Classical spins with off-diagonal terms on the triangular lattice, with J₁, Γ₁ and J₃

The infinite triangular lattice consists of the integer points (x, y), with metric R² = x² + xy + y². Each site has a classical unit vector S in three dimensions, and each pair of class 1 has the energy J₁ S·S′ − Γ₁ n_αn_β(S_αS′_β + S_βS′_α) and each pair of class 3 has the energy J₃ S·S′. For the separation (x, y) from S to S′, n is the shortest integer vector along (x + y, −x, −y), and α, β are the axes on which n is not zero.

class | R² | example | pairs per site
1 | 1 | (0,0) to (1,0) | 3
3 | 4 | (0,0) to (2,0) | 3

Bound the ground-state energy per site, E₀, for (J₁, Γ₁, J₃) = (1, 6, 1), (3, −2, −2), (−3, −4, −2) and (−4, 5, 2).

Decimal bounds are rounded outwards (lower ones down, upper ones up). Gaps come from the printed bounds.

The Luttinger–Tisza method relaxes |S| = 1 on every site to ⟨|S|²⟩ = 1 on average. The energy is then a quadratic form in Fourier modes, so E₀ ≥ min λ(k), where λ is the lowest eigenvalue of Λ = ½ Σ M e^(ik·r), summed over the separations r, with M the matrix of a bond S·MS′. Here k·r = ux + vy. The nonzero upper entries are
Λ(x,x) = Λ(y,y) = Λ(z,z) = J₁(cos u + cos(u−v) + cos v) + J₃(cos 2u + cos(2u−2v) + cos 2v)
Λ(x,y) = Γ₁ cos u
Λ(x,z) = Γ₁ cos v
Λ(y,z) = Γ₁ cos(u−v)

Symmetric points of the zone, with some exact eigenvalues, are:
k₁ = (0°, 0°): 3J₁ − Γ₁ + 3J₃ (×2), 3J₁ + 2Γ₁ + 3J₃
k₂ = (180°, 0°): 3J₃ − J₁ − Γ₁ (×2), 2Γ₁ + 3J₃ − J₁
k₃ = (−120°, 120°): (−3J₁ − 2Γ₁ − 3J₃)/2, (Γ₁ − 3J₁ − 3J₃)/2 (×2)

For (1, 6, 1), the largest singular value of M is 7 in class 1 and 1 in class 3, so term by term E₀ ≥ −3·7 − 3·1 = −24.
In floating point, λ = 0, −4, −9 at the symmetric points. The least found is −9, at k₃. A grid of N steps along each reciprocal period misses at most B(2π/N)²/8, where B sums bounds on Λ's second derivatives in those phases. With B = 44, the grids N = 8, 64, 8192 (refined only where needed, in interval arithmetic) have the least λ = −8.4142, −8.9922, −9.0000, and so prove E₀ ≥ −11.9, −9.046, −9.0001.
Collinear spins with periods (1,1), (2,−2), pointing along [0,1,1] at (0,0), (1,0); [0,−1,−1] at (0,1), (2,0), have energies per site, coupling by coupling, of (−1, −6, −1) and E = −8. So −9.0001 ≤ E₀ ≤ −8. Relative to the size of the upper bound, the gaps were 200% (terms) and 13% (Luttinger–Tisza).

For (3, −2, −2), the largest singular value of M is 5 in class 1 and 2 in class 3, so term by term E₀ ≥ −3·5 − 3·2 = −21.
Here λ = −1, −13, −5/2 at the symmetric points. The least found is −13, at k₂. With B = 52, the grids N = 8, 64, 8192 each have the least λ = −13, and so prove E₀ ≥ −17.1, −13.063, −13.0001.
Collinear spins with periods (1,0), (−1,2), pointing along [1,1,−1] at (0,0); [−1,−1,1] at (0,1), have energies (−3, −4, −6) and E = −13. So −13.0001 ≤ E₀ ≤ −13. The gaps were 62% (terms) and 0.00077% (Luttinger–Tisza, all from the grid and rounding).

For (−3, −4, −2), the largest singular value of M is 7 in class 1 and 2 in class 3, so term by term E₀ ≥ −3·7 − 3·2 = −27.
Here λ = −23, −11, 11/2 at the symmetric points. The least found is −23, at k₁. With B = 60, the grids N = 8, 64, 8192 each have the least λ = −23, and so prove E₀ ≥ −27.7, −23.073, −23.0001.
Parallel spins along (1,1,1) have energies (−9, −8, −6) and E = −23. So −23.0001 ≤ E₀ ≤ −23. The gaps were 17% (terms) and 0.00043% (Luttinger–Tisza, all from the grid and rounding).

For (−4, 5, 2), the largest singular value of M is 9 in class 1 and 2 in class 3, so term by term E₀ ≥ −3·9 − 3·2 = −33.
Here λ = −11, 5, −2 at the symmetric points. The least found is −13.0902, at k = (72°, 36°). With B = 68, the grids N = 8, 64, 8192 have the least λ = −12.6569, −13.0865, −13.09017, and so prove E₀ ≥ −18.0, −13.169, −13.0902, in 0.1 s. The eigenvector there is linearly polarized.
Noncoplanar spins, optimized in the 32-site cell with periods (6,−4), (2,4) (directions not listed), have energies (−7.2371, −4.6646, 0) and E ≤ −11.9017. So −13.0902 ≤ E₀ ≤ −11.9017. The gaps were 177% (terms) and 10% (Luttinger–Tisza).